The magnetization curve of the spin-1 Heisenberg diamond chain with single-ion anisotropy

Each cell n ∈ ℤ has spins aₙ, bₙ and cₙ of length 1 (ħ = 1), and

H = H₀ − h Sᶻ_total, with H₀ = Σₙ [aₙ·bₙ + aₙ·cₙ + bₙ·aₙ₊₁ + cₙ·aₙ₊₁ + 0.5 [bₙ·cₙ + (aᶻₙ)² + (bᶻₙ)² + (cᶻₙ)²]].

Bound M, the ground state's Sᶻ per cell, for h ≥ 0.

Bounds on energies, M and h are rounded outwards (lower ones down, upper ones up). Widths come from the printed bounds.

Let e(h) be the ground-state energy per cell. At h = 3, the translates of

K = a₁·b₁ + a₁·c₁ + b₁·a₂ + c₁·a₂ + 0.5 b₁·c₁ + 0.25 (aᶻ₁)² + 0.25 (aᶻ₂)² + 0.5 (bᶻ₁)² + 0.5 (cᶻ₁)² − 1.5 aᶻ₁ − 1.5 aᶻ₂ − 3 bᶻ₁ − 3 cᶻ₁

add up to H. The lowest sectors of K begin at −6.176 for total Sᶻ = 0 (19 states), −6.676 for 1 (16), −6.427 for 2 (10) and −5.220 for 3 (4). So e(3) ≥ −6.676.

Below, L ≤ e comes in the same way from clusters of up to seven spins, with optimized weights. These are separate certificates, which are not printed, and L(3) = −6.419 improves on the bound from K. A matrix-product state with ⟨H₀⟩ ≤ ε and magnetization m (both rounded safely) gives e ≤ U = ε − hm, rounded up. Reversing all spins shows that M ≥ 0 for h > 0. A ground state at h is a trial state at h′, so (h′ − h)M ≤ U(h) − L(h′), and the best h′ on each side gives the last column. A cluster certificate proves M = 3 for h > 6.501.

h | ε | m | U | L | proved M
0 | −3.6239 | 0 | −3.6239 | −3.753 | within ±0.56
0.6 | −3.4279 | 0.6587 | −3.8231 | −3.955 | 0.11 to 1.02
1.2 | −3.1655 | 1 | −4.3655 | −4.459 | 0.68 to 1.11
1.8 | −3.1655 | 1 | −4.9655 | −5.043 | 0.84 to 1.22
2.4 | −2.8832 | 1.1237 | −5.58 | −5.693 | 0.93 to 1.40
3 | −2.285 | 1.3456 | −6.3218 | −6.419 | 1.06 to 1.64
3.6 | −1.5285 | 1.5745 | −7.1967 | −7.301 | 1.29 to 1.86
4.2 | −0.5543 | 1.824 | −8.2151 | −8.308 | 1.52 to 2.06
4.8 | 0.2732 | 2.0114 | −9.3815 | −9.447 | 1.78 to 2.29
5.4 | 1.7271 | 2.2974 | −10.6788 | −10.755 | 2.05 to 2.52
6 | 3.2898 | 2.5713 | −12.138 | −12.188 | 2.30 to 2.77
6.6 | 6 | 3 | −13.8 | −13.8 | 3

The trial states stay at m ≈ 1 (1/3 of saturation) from h = 1.2 to 1.8, but with U − L up to 0.0935 there, M is held only loosely. The trial state at h = 1.2 has, averaged over n, ⟨aᶻₙ⟩ = −0.556, ⟨bᶻₙ⟩ = 0.778, ⟨cᶻₙ⟩ = 0.778, ⟨aₙ·bₙ⟩ = −1.203, ⟨aₙ·cₙ⟩ = −1.203, ⟨bₙ·aₙ₊₁⟩ = −1.203, ⟨cₙ·aₙ₊₁⟩ = −1.203, ⟨bₙ·cₙ⟩ = 0.998, ⟨(aᶻₙ)²⟩ = 0.689, ⟨(bᶻₙ)²⟩ = 0.805 and ⟨(cᶻₙ)²⟩ = 0.805.

At h = 1.8, the rows 1.2 and 3 give (−4.459 + 4.9655)/0.6 ≤ M ≤ (−4.9655 + 6.419)/1.2. That interval depends on the cluster (a run of sites in the order a₁, b₁, c₁, a₂, …) as follows.

best of up to three clusters of each length, by the sum of both L | L(1.2) | L(3) | M(1.8) | width, as a part of saturation | time
a₁…a₂ | −4.924 | −6.676 | 0.06 to 1.43 | 46% | 0.09 s
a₁…b₂ | −4.81 | −6.602 | 0.25 to 1.37 | 37% | 0.3 s
a₁…c₂ | −4.538 | −6.487 | 0.71 to 1.27 | 19% | 0.6 s
first table (up to 7 spins) | −4.459 | −6.419 | 0.84 to 1.22 | 13% | 1 s

The rounded table can't prove an exactly flat plateau, but it limits how wide one can be. A state of magnetization M has ⟨H₀⟩ ≥ L + hM for every row of the first table. To be a ground state it must lie at or below every trial energy, which is possible only between the fields listed here for chosen values of M.

M | ⟨H₀⟩ ≥ | lowest h | highest h
0 | −3.753 | 0 | (−3.4279 + 3.753)/0.6587 ≤ 0.50
1 | −3.243 | (−3.243 + 3.4279)/(1 − 0.6587) ≥ 0.54 | (−2.285 + 3.243)/(1.3456 − 1) ≤ 2.78
2 | 0.153 | (0.153 + 0.5543)/(2 − 1.824) ≥ 4.01 | (1.7271 − 0.153)/(2.2974 − 2) ≤ 5.30